Casimir bounds for spins 1/2 on a tetrahedron with a bridging site beside each edge

All 10 sites have spin s = 1/2. H = Σ J Sᵢ·Sⱼ over 18 bonds:
J = 3 on 1–2, 1–3, 1–4, 2–3, 2–4, 3–4
J = 2 on 1–5, 1–6, 1–7, 2–5, 2–8, 2–9, 3–6, 3–8, 3–10, 4–7, 4–9, 4–10
Bound E₀, the lowest of its 1024 energies, by splitting H into solvable pieces.

Bounds are rounded outwards (lower ones down, upper ones up). Gaps, the slack and its shares come from the printed numbers.

If H is a sum of pieces, E₀ is at least the sum of their lowest eigenvalues. S(A) sums the spins on the sites A, so S(A)² = Σ s(s+1) + 2Σ Sᵢ·Sⱼ. Two such spins of sizes a and b, coupled to c (written a ⊗ b → c), have S(A)·S(B) = [c(c+1) − a(a+1) − b(b+1)]/2. Images are under the 24 symmetries generated by (3 4)(6 7)(8 9), (2 3)(5 6)(9 10) and (1 2)(6 8)(7 9).

Minimizing each bond, E₀ ≥ −6×3×(1/2)×(1/2 + 1) − 12×2×(1/2)×(1/2 + 1) = −31.5. That would need S₁·S(2…7) = −6×0.75 = −4.5, below its minimum −2.

A star is a site with some of its neighbours. A linear program shares the couplings among stars:
  0.5 S₁·S(2…7) ≥ −0.5×(1/2)×(3 + 1) = −1; likewise S₂·S(1,3,4,5,8,9), S₃·S(1,2,4,6,8,10) and S₄·S(1,2,3,7,9,10)
  0.5 S₁·S(2,3,5,6,7) ≥ −0.5×(1/2)×(5/2 + 1) = −0.875 [12 images]
Pairs in several pieces get their full J: 6×0.5 = 3 on 1–2; 4×0.5 = 2 on 1–5 (and pairs equivalent by symmetry). So E₀ ≥ −4×1 − 12×0.875 = −14.5. No weights do better: ⟨Sᵢ·Sⱼ⟩ = −0.25 on 1–2, 1–3, 1–4, 2–3, 2–4, 3–4; −5/12 on 1–5, 1–6, 1–7, 2–5, 2–8, 2–9, 3–6, 3–8, 3–10, 4–7, 4–9, 4–10 obeys all such inequalities at this energy. But it makes S(1,2,5)² = 2.25 + 2×(−0.25 − 2×5/12) = 1/12, below its minimum 0.75.

Adding triangles and tetrahedra:
  0.5 S(1,2,3,4)² ≥ 0
  S(1,2,5)² ≥ (1/2)×(3/2) = 0.75; likewise S(1,3,6)², S(1,4,7)², S(2,3,8)², S(2,4,9)² and S(3,4,10)²
Pairs in several pieces get their full J: 2 + 1 = 3 on 1–2 (and pairs equivalent by symmetry). Subtract the squares' s(s+1) terms, 20×0.75 = 15. So E₀ ≥ 6×0.75 − 15 = −10.5. Bicliques such as S(1,2)·S(3,4,5) gain nothing.

S(A)², S(B)² and S(A)·S(B) commute, so mixed pieces are solvable too, bonded or not:
  0.8 S₁·S(2…7) + 0.1 S(2…7)² is least at 1/2 ⊗ 2 → 3/2: 0.8×(−1.5) + 0.1×6 = −0.6 [4 images]
  −0.1 S(1,5)·S(8,9) + 0.05 S(1,5)² is least at 1 ⊗ 1 → 2: −0.1×1 + 0.05×2 = 0 [12 images]
  0.45 S(1,2,5)² ≥ 0.45×(1/2)×(3/2) = 0.3375; likewise S(1,3,6)², S(1,4,7)², S(2,3,8)², S(2,4,9)² and S(3,4,10)²
  −0.2 S₅·S(3,4) + 0.05 S(3,4)² is least at 1/2 ⊗ 1 → 3/2: −0.2×0.5 + 0.05×2 = 0 [6 images]
Pairs in several pieces get their full J: 0.9 + 2×0.8 + 2×0.2 + 0.1 = 3 on 1–2; 0.9 + 0.8 + 0.2 + 0.1 = 2 on 1–5; 2×0.2 − 2×0.1 − 0.2 = 0 on 1–8; 0.2 − 2×0.1 = 0 on 5–6 (and pairs equivalent by symmetry). Subtract the squares' s(s+1) terms, 12.3×0.75 = 9.225. So E₀ ≥ −4×0.6 + 6×0.3375 − 9.225 = −9.6.

Any state's mean energy bounds E₀ from above. A collinear state with 3, 4, 5 down frustrates 1–2, 1–6, 1–7, 2–8, 2–9, 3–4 and gives −4×0.75 − 8×0.5 + 4×0.5 + 2×0.75 = −3.5. In a coupled state Sᵢ acts as gᵢS(A) (projection theorem), with g = 1 at first. Joining A to B adds the energy K times the product S(A)·S(B), where K = Σ J gᵢgⱼ over the bonds between them:
  Align S(2,10) to 1: g = 1/2.
  Align S(3,9) to 1: g = 1/2.
  Align S(4,8) to 1: g = 1/2.
  Align S(5,6,7) to 3/2: g = 1/3.
  S(2,10) with S(4,8), 1 ⊗ 1 → 1: product (2 − 2 − 2)/2 = −1, K = 3×(1/2)×(1/2) + 2×2×(1/2)×(1/2) = 1.75, energy −1.75; g scales by 1/2 and 1/2.
  S(2,4,8,10) with S(3,9), 1 ⊗ 1 → 0: product (0 − 2 − 2)/2 = −2, K = 2×3×(1/4)×(1/2) + 4×2×(1/4)×(1/2) = 1.75, energy −3.5.
  S₁ with S(5,6,7), 1/2 ⊗ 3/2 → 1: product (2 − 0.75 − 3.75)/2 = −1.25, K = 3×2×(1/3) = 2, energy −2.5.
So E₀ ≤ −1.75 − 3.5 − 2.5 = −7.75, with S = 1 carried by S(1,5,6,7).

method | certified E₀ | relative gap to −8.4315
18 bonds | ≥ −31.5000 | 274%
+ 234 stars | ≥ −14.5000 | 72%
+ 11 triangles and tetrahedra | ≥ −10.5000 | 25%
+ 21 bicliques | ≥ −10.5000 | 25%
28 pieces as above | ≥ −9.6000 | 14%
SDP, ⟨O†O⟩ ≥ 0 for O linear in the spins (5 moments, <0.1 s) | ≥ −14.8924 | 77%
SDP, O quadratic (42 moments, <0.1 s) | ≥ −9.0466 | 7.3%
collinear | ≤ −3.5000 | 58%
coupled | ≤ −7.7500 | 8.1%
diagonalization (blocks ≤ 90, <0.1 s) | −8.4316 to −8.4315 | 0

Uncertified ⟨Sᵢ·Sⱼ⟩, averaged over images, in one of the degenerate ground states (coupled state in brackets): −0.135 (−0.125) on 1–2, −0.250 (−0.229) on 1–5. The last split's slack, −8.4315 + 9.6 = 1.1685, divides among its pieces by how far their means in that state (from unrounded correlations) exceed their minima:
piece | mean | minimum | share with images
0.45 S(1,2,5)² | 0.441 | 0.3375 | 53%
−0.1 S(1,5)·S(8,9) + 0.05 S(1,5)² | 0.0298 | 0 | 31%
0.8 S₁·S(2…7) + 0.1 S(2…7)² | −0.564 | −0.6 | 12%
−0.2 S₅·S(3,4) + 0.05 S(3,4)² | 0.0074 | 0 | 4%

Diagonalization finds S = 0 for the ground state, not the coupled state's 1. It puts other total spins, led by 1, above −8.3908, so at least 0.0407 higher.